Casimir inequalities for the spin-1 Heisenberg J₁–J₄ chain

Each site n ∈ ℤ has a spin Sₙ of length 1 (ħ = 1), and

H = Σₙ [2 Sₙ·Sₙ₊₁ + Sₙ·Sₙ₊₄].

Bound the ground-state energy per site, e, in exact rationals by adding angular momenta.

Bounds and percentage ranges are rounded outwards (lower ends down, upper ends up), but a fraction's decimal after ≈ is rounded to the nearest. The gap and percentages come from the printed bounds.

Averaged over n, let x = ⟨Sₙ·Sₙ₊₁⟩ and y = ⟨Sₙ·Sₙ₊₄⟩, so that e = 2x + y. A block here is two groups of spins, with one coupling inside each and one between them. The pairs in a group of total length A add up to [A(A + 1) − Σs(s + 1)]/2, and groups of lengths A ≥ B have a scalar product in [−B(A + 1), AB]. A block's lowest level is a linear inequality on the means, and a linear program combines these.

Single bonds give x ≥ −2 and y ≥ −2, so e ≥ −4 − 2 = −6.

Blocks of three spins:
- S₂·(S₁ + S₃) ≥ −1×(2 + 1), so x ≥ −3/2 (the last optimum had −2).
- S₁·(S₂ + S₅) ≥ −1×(2 + 1), so x + y ≥ −3 (was −4).
Then e = x + (x + y) ≥ −3/2 − 3 = −9/2 = −4.5. An optimal point is x = −3/2, y = −3/2.

Blocks of four spins:
- S₂·(S₁ + S₃ + S₆) ≥ −1×(3 + 1), so 2x + y ≥ −4 (was −9/2).
Then e = (2x + y) ≥ −4. An optimal point is x = −4/3, y = −4/3. Such blocks of five or six gain nothing in x and y alone.

Bring in the uncoupled p = ⟨Sₙ·Sₙ₊₂⟩, which must cancel in the end:
- S₅·(S₁ + S₄ + S₆ + S₉) ≥ −1×(4 + 1), so x + y ≥ −5/2 (was −8/3).
- With S₁ + S₃ of length 0, 1 or 2, 2 S₂·(S₁ + S₃) + S₁·S₃ is at least 0 − 2 = −2, −4 − 1 = −5 or −6 + 1 = −5, so 4x + p ≥ −5.
- With S₁ + S₅ of length 0, 1 or 2, −S₃·(S₁ + S₅) + S₁·S₅ is at least 0 − 2 = −2, −1 − 1 = −2 or −2 + 1 = −1, so y − 2p ≥ −2.
Then e = (6/7)(x + y) + (2/7)(4x + p) + (1/7)(y − 2p) ≥ −15/7 − 10/7 − 2/7 = −27/7 ≈ −3.8571. An optimal point is x = −19/14, y = −8/7, p = 3/7.

Bring in the uncoupled q = ⟨Sₙ·Sₙ₊₃⟩, r = ⟨Sₙ·Sₙ₊₅⟩ and t = ⟨Sₙ·Sₙ₊₈⟩, which must cancel in the end:
- With S₂ + S₃ + S₄ + S₅ of length 0, 1, 2, 3 or 4, 2 (S₁ + S₆)·(S₂ + S₃ + S₄ + S₅) + 3 (S₂·S₃ + S₂·S₄ + S₂·S₅ + S₃·S₄ + S₃·S₅ + S₄·S₅) is at least −12, −15, −15, −10 or −2, so 13x + 4y + 10p + 7q ≥ −15.
- With S₁ + S₄ + S₆ + S₉ of length 0, 1, 2, 3 or 4, 4 S₅·(S₁ + S₄ + S₆ + S₉) + S₁·S₄ + S₁·S₆ + S₁·S₉ + S₄·S₆ + S₄·S₉ + S₆·S₉ is at least −4, −11, −13, −14 or −14, so 8x + 8y + p + 2q + 2r + t ≥ −14.
- With S₂ + S₃ of length 0, 1 or 2, (S₁ + S₄)·(S₂ + S₃) + 3 S₂·S₃ is at least 0 − 6 = −6, −3 − 3 = −6 or −6 + 3 = −3, so 5x + 2p ≥ −6.
- With S₁ + S₂ of length 0, 1 or 2, −S₄·(S₁ + S₂) + S₁·S₂ is at least 0 − 2 = −2, −1 − 1 = −2 or −2 + 1 = −1, so x − p − q ≥ −2.
- With S₁ + S₄ of length 0, 1 or 2, −2 S₉·(S₁ + S₄) + S₁·S₄ is at least 0 − 2 = −2, −2 − 1 = −3 or −4 + 1 = −3, so q − 2r − 2t ≥ −3.
- S₁·S₆ ≤ 1×1, so r ≤ 1.
Then e = (7/172)(13x + 4y + 10p + 7q) + (9/86)(8x + 8y + p + 2q + 2r + t) + (3/172)(5x + 2p) + (47/86)(x − p − q) + (9/172)(q − 2r − 2t) − (9/86)r ≥ −105/172 − 63/43 − 9/86 − 47/43 − 27/172 − 9/86 = −152/43 ≈ −3.5349. An optimal point is x = −56/43, y = −40/43, p = 11/43, q = 19/43, r = 1, t = 31/43.

All two-group blocks of up to six among nine consecutive spins, with 8 unknowns, give e ≥ −60/17 ≈ −3.5294 from 6 inequalities, a separate certificate that is not printed. The uncoupled p, q, r and t were picked with hindsight, by trying subsets of the means in this program's certificate.

From above, take products of blocks in which two groups at full length are coupled to their least total spin. The projection theorem gives the moments, and a bond between blocks has their product. Periods of 1, 2, 3, 4 and 6 sites were searched.
- Single spins, repeated every two sites: point S₁ up and S₂ down. Then x = −1 and y = 1, so e ≤ −1.
- Pairs, repeated every two sites: couple S₁ with S₂ to a singlet, so that ⟨S₁·S₂⟩ = −2. Then x = (−2 + 0)/2 = −1 and y = 0, so e ≤ −2.
- Up to four spins, repeated every four sites: couple S₁ + S₃ (spin 2) with S₂ + S₄ (spin 2) to a singlet, so that, for example, ⟨S₁·S₂⟩ = −3/2. Then x = (−3×3/2 + 0)/4 = −9/8 and y = 0, so e ≤ −9/4 = −2.25.

Numerically, weighted clusters of 8 spins certify e ≥ −3.416 (0.3 s), and a matrix-product state of bond dimension 32 certifies e ≤ −3.062 (1 s). The gap between the rational bounds −60/17 (from all two-group blocks) and −9/4 is 1.28, about 42% of |e| ≈ 3.062. By the numerical bounds, the rational lower bound's own error is 8 to 37% of that gap.

The matrix-product state has x = −1.104, y = −0.856, p = 0.214, q = 0.379, r = 0.716 and t = 0.395 (uncertified). Its excess over −152/43, which includes its own error, is the sum of each inequality's slack times its multiplier:

inequality | slack | multiplier | product
13x + 4y + 10p + 7q ≥ −15 | 2.017 | 7/172 | 0.082
8x + 8y + p + 2q + 2r + t ≥ −14 | 1.119 | 9/86 | 0.117
5x + 2p ≥ −6 | 0.908 | 3/172 | 0.016
x − p − q ≥ −2 | 0.303 | 47/86 | 0.166
q − 2r − 2t ≥ −3 | 1.157 | 9/172 | 0.061
r ≤ 1 | 0.284 | 9/86 | 0.030

These products, from the rounded means, add up to 0.472.

With coupling J on the y bonds, e = 2x + Jy. Keep to coupled pairs. Other blocks then matter too:
- S₅·(S₁ + S₉) ≥ −1×(2 + 1), so y ≥ −3/2.

J | optimal x, y | e ≥
0 to 2 | −3/2, −1 | −3 − J
2 to 8 | −1, −3/2 | −2 − (3/2)J